Sharing the kinetic energy among the terms of the potential −0.5/r + r²

In the continuum in three dimensions, H = −∇² + V(r) (ħ = 1, mass ½), with V(r) = −0.5/r + r². Bound the lowest level E for ℓ = 0, ℓ = 4 and ℓ = 6 by splitting H into two one-term problems. Errors, in brackets, are relative to the kinetic energy.

Bounds are rounded outwards (lower ones down, upper ones up), and the scaled levels ε are rounded down. Errors come from the printed numbers.

Give each term a share x of T = −∇². The lowest level of a sum is at least the sum of the lowest levels, which by scaling are 0.25ε/x for −0.5/r and √x ε for r². Each ε is the level for coefficients of unit size. It depends on λ, where the centrifugal term is (λ² − ¼)/r². For −1/r, ε = −1/(1 + 2λ)². For r², ε = 2 + 2λ. The best shares make ⟨T⟩ equal in the pieces' own ground states. Next, λ²/r² can have its own shares y, so that a piece's kinetic part is proportional to x(−d²/dr² − 1/(4r²)) + yλ²/r², and its own λ is λ√(y/x). The best y make the pieces agree on ⟨1/r²⟩ too. Moments are uncertified, as is a piece's slack, which is its energy in the true state minus its lowest level. Errors are measured from the middle of the true level's interval.

For ℓ = 0, λ = 0.5, and the true level has 2.41530 < E < 2.41531, ⟨T⟩ ≈ 1.66 and ⟨1/r²⟩ ≈ 2.39. With ε = −0.25 and 3, equal shares give −0.125 + 2.121, or E ≥ 1.99 (26%), and ⟨T⟩ ≈ 0.250 and 2.12. Shares 0.193 and 0.807 give −0.3238 + 2.6950, or E ≥ 2.371 (2.7%), with ⟨T⟩ ≈ 1.68 and 1.67, and ⟨1/r²⟩ ≈ 3.36 and 2.23. With both kinds of share:
term | x | y | own λ | ε | level | ⟨1/r²⟩ | share of slack
−0.5/r | 0.11 | 0.322 | 0.85546 | −0.136071 | −0.3093 | 2.42 | 88%
r² | 0.89 | 0.678 | 0.43641 | 2.87281 | 2.7102 | 2.43 | 12%
This sums to E ≥ 2.400 (0.92%), so y removes 65% of the error. The radial function exp(−½(r/b)²) has ⟨H⟩ ≈ 1.5/b² − 0.56419/b + 1.5b². At b = 0.952 that is 1.65507 − 0.59264 + 1.35946, so E ≤ 2.4219 (0.40%). The radial function exp(−½(r/b)^1.8) has ⟨H⟩ ≈ 1.241215/b² − 0.524492/b + 1.82293b². At b = 0.864 that is 1.66272 − 0.60705 + 1.36081, so E ≤ 2.4165 (0.072%).

For ℓ = 4, λ = 4.5, and the true level has 10.7700756 < E < 10.7700758, ⟨T⟩ ≈ 5.56 and ⟨1/r²⟩ ≈ 0.225. With ε = −0.01 and 11, equal shares give −0.005 + 7.778, or E ≥ 7.77 (54%), and ⟨T⟩ ≈ 0.0100 and 7.78. Shares 0.0212 and 0.9788 give −0.11792 + 10.88278, or E ≥ 10.7648 (0.095%), with ⟨T⟩ ≈ 5.56 and 5.56, and ⟨1/r²⟩ ≈ 0.247 and 0.225. With both kinds of share:
term | x | y | own λ | ε | level | ⟨1/r²⟩
−0.5/r | 0.0061 | 0.024 | 8.9259 | −0.0028138 | −0.115320 | 0.225
r² | 0.9939 | 0.976 | 4.4593 | 10.9185 | 10.885148 | 0.225
This sums to E ≥ 10.76982 (0.0046%), so y removes 95% of the error. The radial function r⁴ exp(−½(r/b)²) has ⟨H⟩ ≈ 5.5/b² − 0.22925799/b + 5.5b². At b = 0.995 that is 5.5554153 − 0.2304100 + 5.4451375, so E ≤ 10.770143 (0.0012%).

For ℓ = 6, λ = 6.5, and the true level has 14.8072817 < E < 14.8072818, ⟨T⟩ ≈ 7.55 and ⟨1/r²⟩ ≈ 0.155. With ε = −1/196 and 15, equal shares give −0.003 + 10.607, or E ≥ 10.60 (56%), and ⟨T⟩ ≈ 0.00510 and 10.6. Shares 0.013 and 0.987 give −0.09812 + 14.90218, or E ≥ 14.8040 (0.043%), with ⟨T⟩ ≈ 7.55 and 7.55, and ⟨1/r²⟩ ≈ 0.166 and 0.155. With both kinds of share:
term | x | y | own λ | ε | level | ⟨1/r²⟩
−0.5/r | 0.0036 | 0.0142 | 12.909 | −0.00139034 | −0.0965514 | 0.155
r² | 0.9964 | 0.9858 | 6.4653 | 14.9306 | 14.9037007 | 0.155
This sums to E ≥ 14.80714 (0.0019%), so y removes 96% of the error. The radial function r⁶ exp(−½(r/b)²) has ⟨H⟩ ≈ 7.5/b² − 0.1923843/b + 7.5b². At b = 0.997 that is 7.5452033 − 0.1929632 + 7.4550675, so E ≤ 14.807308 (0.00035%).